Bose–Hubbard model on the breathing kagome lattice at fixed chemical potential: moment bootstrap

Each site of the infinite breathing kagome lattice (up and down triangles share corners) holds any number of bosons, n = b†b. A site has 2 up bonds and 2 down bonds.
H = −Σ_up (b_i†b_j + h.c.) − 3 Σ_down (b_i†b_j + h.c.) + 10 Σ n_i(n_i − 1) − 19 Σ n_i.
Bound e, the lowest energy per site over all particle numbers.

Bounds and proved ranges are rounded outwards (lower ends down, upper ends up). Gaps come from the rounded bounds.

For a first lower bound, dropping (b_i − b_j)†(b_i − b_j) ≥ 0 from every bond leaves 10n(n − 1) − 27n on each site. For n = 0, 1, 2, … this convex function starts 0, −27, −34, −21, 12, so e ≥ −34.

Trial states give the upper bounds −25.859 from a mean-field product with ⟨n⟩ = 1.70 and |⟨b⟩| = 1.14; −26.362 from a product of clusters of 3 sites.

The bootstrap works with the moments of a large periodic lattice's ground state, which stays a ground state when averaged over the space group, complex conjugation and the global phase. Let 1 be a neighbour of site 0 across an up bond and 2 be a neighbour across a down bond, and average over the choices. Then
e = −19⟨n⟩ + 10⟨b†²b²⟩ − 2⟨b₀†b₁⟩ − 6⟨b₀†b₂⟩.
Minimizing this under constraints that the ground state obeys gives a lower bound. For any operators O, the matrix ⟨O†O′⟩ is positive (positivity), and ⟨[H, O]⟩ = 0 (stationarity). As no O can lower the energy, the matrix G(O, O′) = ½⟨O†[H, O′] + O′†[H, O]⟩ is positive too (stability). For example,
G(b, b) = 19⟨n⟩ − 20⟨b†²b²⟩ + 2⟨b₀†b₁⟩ + 6⟨b₀†b₂⟩
G(b†, b†) = −19 + 21⟨n⟩ + 20⟨b†²b²⟩ − 2⟨b₀†b₁⟩ − 6⟨b₀†b₂⟩
G(n, n) = 2⟨b₀†b₁⟩ + 6⟨b₀†b₂⟩
G(b², b²) = 18⟨b†²b²⟩ − 40⟨b†³b³⟩ + 4⟨b₀†²b₀b₁⟩ + 12⟨b₀†²b₀b₂⟩
G(b†b², b†b²) = −⟨b†²b²⟩ − 41⟨b†³b³⟩ − 20⟨b†⁴b⁴⟩ + 4⟨b₀†²b₀b₁⟩ + 12⟨b₀†²b₀b₂⟩ + 2⟨b₀†³b₀²b₁⟩ + 6⟨b₀†³b₀²b₂⟩
G(b†², b†²) = −36 + 168⟨n⟩ + 222⟨b†²b²⟩ + 40⟨b†³b³⟩ − 8⟨b₀†b₁⟩ − 24⟨b₀†b₂⟩ − 4⟨b₀†²b₀b₁⟩ − 12⟨b₀†²b₀b₂⟩
G(b, b†b²) = −⟨b†²b²⟩ − 20⟨b†³b³⟩ + 2⟨b₀†²b₀b₁⟩ + 6⟨b₀†²b₀b₂⟩

The first rung is positivity for the operators 1, b₀², b₀³, and b, b† and n on site 0 and its 4 neighbours. Later rungs add stationarity and stability, which grow with the moments in use, and these groups of operators with their adjoints (not counting any that the first rung has):
hops (8 operators): b_i†b_j, n_j on bonds at site 0
far (44 operators): b within three steps
two-step (28 operators): b_i†b_k for two-step paths that contain site 0, other than the hops
cubics (42 operators): b_i, n_i b_i, n_i b_j, b_i†b_j² on the hops' bonds
pairs (17 operators): b_i², b_i b_j there
quartics (25 operators): b_i†²b_i², b_i†²b_i b_j, n_i n_j there
integers: ⟨O†(n₀ − m)(n₀ − m − 1)O′⟩ is positive, for m = 0…3 and O of degree 2 or less
Each dual certificate is checked in interval arithmetic. Its residual is controlled by a priori bounds ⟨b†ᵏbᵏ⟩ ≤ 2.4, 3.2, 3.2, 2.2, … for k = 1, 2, …, which follow from G(bᵏ, bᵏ) ≥ 0.

Each row keeps the earlier constraints. Where there was a choice, the first column shows the gap that each candidate would leave, and the best was taken. Gaps to −26.362 are relative to the size of the best trial state's hopping energy, which is 10.7.
gap if added | added | moments | largest matrix | e ≥ | gap | seconds (other candidates excluded)
– | first rung | 11 | 6 | −34.226 | 73% | 0.02
– | stationarity and stability | 22 | 6 | −34.226 | 73% | 0.03
hops 14%, far 73%, two-step 23%, cubics 20%, pairs 73%, quartics 48%, integers 71% | hops | 114 | 14 | −27.853 | 14% | 0.06
far 14%, two-step 12%, cubics 9.7%, pairs 10%, quartics 7.7%, integers 14% | quartics | 283 | 39 | −27.188 | 7.7% | 0.2
far 7.7%, two-step 6.0%, cubics 6.9%, pairs 7.7%, integers 7.3% | two-step | 510 | 67 | −27.005 | 6.0% | 0.5
far 6.0%, cubics 5.1%, pairs 6.0%, integers 5.7% | cubics | 842 | 67 | −26.912 | 5.1% | 2
far 4.1%, pairs 5.1%, integers 4.7% | far | 1541 | 67 | −26.797 | 4.1% | 8
pairs 4.1%, integers 3.7% | integers | 1563 | 67 | −26.759 | 3.7% | 9
– | pairs | 1563 | 67 | −26.759 | 3.7% | 9
The last rung has 215 stationarity equations. Its gap is 9.7%* without quartics, 9.1% without stability, 5.7% without cubics, 5.5% without hops, 4.8% without two-step, 4.7% without far, 4.1% without integers, 4.0% without stationarity and still 3.7% without pairs. An asterisk means that the solver stalled short of the optimum, and the entry is the best that was certified with those constraints or some of them.

Some optimal moments of the first and last rungs follow. They are uncertified, and quantities at an optimum use their unrounded values. Extremizing a moment on the last rung, with the energy held below the best trial state's, proves a range for it. A dash marks a first-rung moment that isn't in e, or a range that wasn't calculated.
moment | first rung | last rung | proved range
⟨n⟩ | 1.85 | 1.71 | 1.59 to 1.84
⟨b†²b²⟩ | 1.57 | 1.66 | 1.36 to 1.98
⟨b₀†b₁⟩ | 1.85 | 1.23 | 0.86 to 1.40
⟨b₀†b₂⟩ | 1.850 | 1.391 | –
⟨n₀n₁⟩ | – | 2.894 | –
⟨b†³b³⟩ | – | 0.639 | –
At the last optimum, G(b, b†b²)² ≤ G(b, b) G(b†b², b†b²) reads 0.214² ≤ 10.1 × 6.34. The density is strictly between 1 and 2, which excludes a Mott insulator of integer filling. In all, −26.759 ≤ e ≤ −26.362. Fitted to the last rung's moments, the operator A ≈ b₀ + 0.95n₀b₀ − 0.24 Σ_up b_j − 0.75 Σ_down b_j + 0.069n₀ Σ_up b_j + 0.19n₀ Σ_down b_j − 0.1 Σ_up n_j b_j − 0.32 Σ_down n_j b_j has ⟨A†A⟩ = 0.022 before rounding, against 1.7 for its first term alone, so its square is a nearly tight constraint.

With stationarity, stability, hops, quartics and two-step added, at other chemical potentials:
coefficient of Σ n | e ≥ | trial state's e | ⟨n⟩
−9 | −12.44 | −11.96 | 0.95 to 1.35
−14 | −19.04 | −18.49 | 1.21 to 1.62
−24 | −36.25 | −35.55 | 1.74 to 2.13
−29 | −46.76 | −46.02 | 2.00 to 2.39